Entropy of a sixteen-vertex model on the square lattice

Each edge of the infinite square lattice is empty (0) or carries a bond (1). A vertex has Boltzmann weight 1 with no bond, two bonds at a right angle or three bonds; and is otherwise forbidden. Bound κ = lim Z^(1/N), where Z sums these weights on a rectangle of N vertices, with the outgoing edges free. The entropy per vertex is ln κ.

Bounds are rounded outwards (lower ones down, upper ones up). Gaps and percentages come from the printed numbers.

Let λₙ and μₙ be the growth factors of Z per row on an open strip and on a cylinder, with rows of n vertices. Building Z column by column instead uses a matrix S that is symmetric, because the weights are mirror symmetric. Rayleigh's principle for S, with half of a strip as trial vector, gives κ^(n−m) ≥ λₙ/λₘ for even m < n, and tr Sⁿ gives κⁿ ≤ μₙ for even n (Calkin–Wilf).

Each growth factor is the top eigenvalue of a transfer matrix T, in which a row stands for the n edges that lead to the next. Rows equivalent under spatial symmetry form one class. Entry (i, j) sums the weights of all rows of class j that can follow one of class i. Rows that are forbidden, or that nothing can follow, are left out.

With no vertices a row is one free edge, so λ₀ = 2.
Strip of 1, on 0, 1: T = [1 3; 3 2], so λ₁ = (3 + √37)/2 ≈ 4.5414.
Strip of 2, on 00, 01, 11: T = [1 2 5; 1 6 3; 5 6 2] has the characteristic factor x³ − 9x² − 25x + 100, so λ₂ ≈ 10.475.
Cylinder of 2, joined both ways round, on 00, 01, 11: T = [1 0 3; 0 3 2; 3 4 2] has the characteristic factor x³ − 6x² − 6x + 29, so μ₂ ≈ 6.2146.
Strip of 3, on 000, 001, 010, 011, 101, 111: T = [1 2 0 4 1 8; 1 2 2 9 1 5; 0 4 0 4 8 4; 2 9 2 5 5 3; 1 2 8 10 1 3; 8 10 4 6 3 2] maps (33, 39, 39, 47, 46, 56) to (793, 938, 936, 1128, 1107, 1342), so 1342/56 ≤ λ₃ ≤ 1107/46. Numerically, λ₃ ≈ 24.014.
Cylinder of 3, on 000, 001, 011, 111: T = [1 0 3 4; 0 2 6 2; 1 6 5 1; 4 6 3 0] maps (7, 9, 11, 10) to (80, 104, 126, 115), so 80/7 ≤ μ₃ ≤ 104/9. Numerically, μ₃ ≈ 11.492.
Strip of 4, on 0000, 0001, 0010, 0011, 0101, 0110, 0111, 1001, 1011, 1111: T = [1 2 0 4 0 1 6 1 4 13; 1 2 2 3 2 3 15 1 3 8; 0 2 1 5 3 1 4 2 15 7; 2 3 5 14 4 1 8 1 9 5; 0 2 3 4 13 3 9 2 10 4; 1 6 2 2 6 1 2 13 14 5; 3 15 4 8 9 1 6 8 9 3; 1 2 4 2 4 13 16 1 2 5; 2 3 15 9 10 7 9 1 6 3; 13 16 14 10 8 5 6 5 6 2] maps (28, 33, 33, 40, 39, 40, 47, 39, 47, 57) to (1544, 1819, 1826, 2199, 2151, 2190, 2610, 2152, 2595, 3139), so 2190/40 ≤ λ₄ ≤ 2610/47. Numerically, λ₄ ≈ 55.184.
Cylinder of 4, on 0000, 0001, 0011, 0101, 0111, 1111: T = [1 0 4 0 4 7; 0 2 4 1 9 4; 1 4 8 2 8 3; 0 2 4 7 10 2; 1 9 8 5 8 2; 7 16 12 4 8 2] maps (17, 19, 23, 22, 27, 38) to (483, 547, 651, 630, 774, 1079), so 651/23 ≤ μ₄ ≤ 547/19. Numerically, μ₄ ≈ 28.550.
Cylinder of 6, on 000000, 000001, 000011, 000101, 000111, 001001, 001011, 001111, 010101, 010111, 011011, 011111, 111111: T = [1 0 6 0 6 0 0 12 0 0 3 18 18; 0 2 4 1 6 0 6 12 0 6 5 28 10; 1 4 6 2 8 2 14 23 0 10 3 24 7; 0 1 2 5 6 0 12 12 3 20 7 27 5; 1 6 8 6 24 4 14 24 2 16 2 21 4; 0 0 4 0 8 2 16 8 0 12 20 24 6; 0 3 7 6 7 4 33 14 3 17 12 20 4; 2 12 23 12 24 4 28 21 4 14 7 16 3; 0 0 0 9 6 0 18 12 18 30 9 21 2; 0 6 10 20 16 6 34 14 10 24 7 16 2; 1 10 6 14 4 20 48 14 6 14 13 16 3; 3 28 24 27 21 12 40 16 7 16 8 13 2; 18 60 42 30 24 18 48 18 4 12 9 12 2] maps (18, 21, 25, 25, 30, 25, 30, 36, 29, 35, 36, 43, 55) to (2652, 3103, 3715, 3643, 4411, 3660, 4386, 5290, 4286, 5210, 5277, 6343, 8128), so 3643/25 ≤ μ₆ ≤ 5210/35. Numerically, μ₆ ≈ 147.24.

Each eigenvalue lies between a Rayleigh quotient and the largest ratio (Tv)ᵢ/vᵢ of a positive vector (Collatz–Wielandt), and what follows uses those enclosures unrounded, or the exact values. The table skips some odd n, takes the best m, and gives the least gap so far in ln κ over the entropy, Δ ≈ 0.831 per vertex.
n | m | κ ≥ | κ ≤ | gap/Δ | time
1 | 0 | 2.2706 | – | – | <0.01 s
2 | 0 | 2.2885 | 2.4930 | 10% | <0.01 s
3 | 2 | 2.2924 | – | 10% | <0.01 s
4 | 2 | 2.2952 | 2.3116 | 0.86% | <0.01 s
5 | 4 | 2.2958 | – | 0.83% | <0.01 s
6 | 4 | 2.2962 | 2.2980 | 0.094% | <0.01 s
8 | 6 | 2.29641 | 2.29661 | 0.010% | <0.01 s
10 | 8 | 2.296435 | 2.296461 | 0.0014% | 0.01 s
12 | 10 | 2.2964390 | 2.2964425 | 0.00018% | 0.04 s
14 | 12 | 2.29643965 | 2.29644011 | 2.4×10⁻⁵% | 0.1 s
16 | 14 | 2.296439738 | 2.296439803 | 3.4×10⁻⁶% | 0.7 s

Parity matters here: λ₂/λ₁ = 2.307 exceeds κ and μ₃^(1/3) = 2.257 is below κ. In ln κ, the row n = 4 lies 0.065% of Δ below the best lower bound and 0.79% above the best upper one, whereas the naive λ₄^(1/4) = 2.726 lies 21% above the upper.

Altogether 0.831359983 ≤ ln κ ≤ 0.831360012. Averaging each vertex weight independently, like Pauling, gives κ ≈ 4 × 9/16 = 2.2500, whose logarithm lies 2.5% of Δ below the lower bound.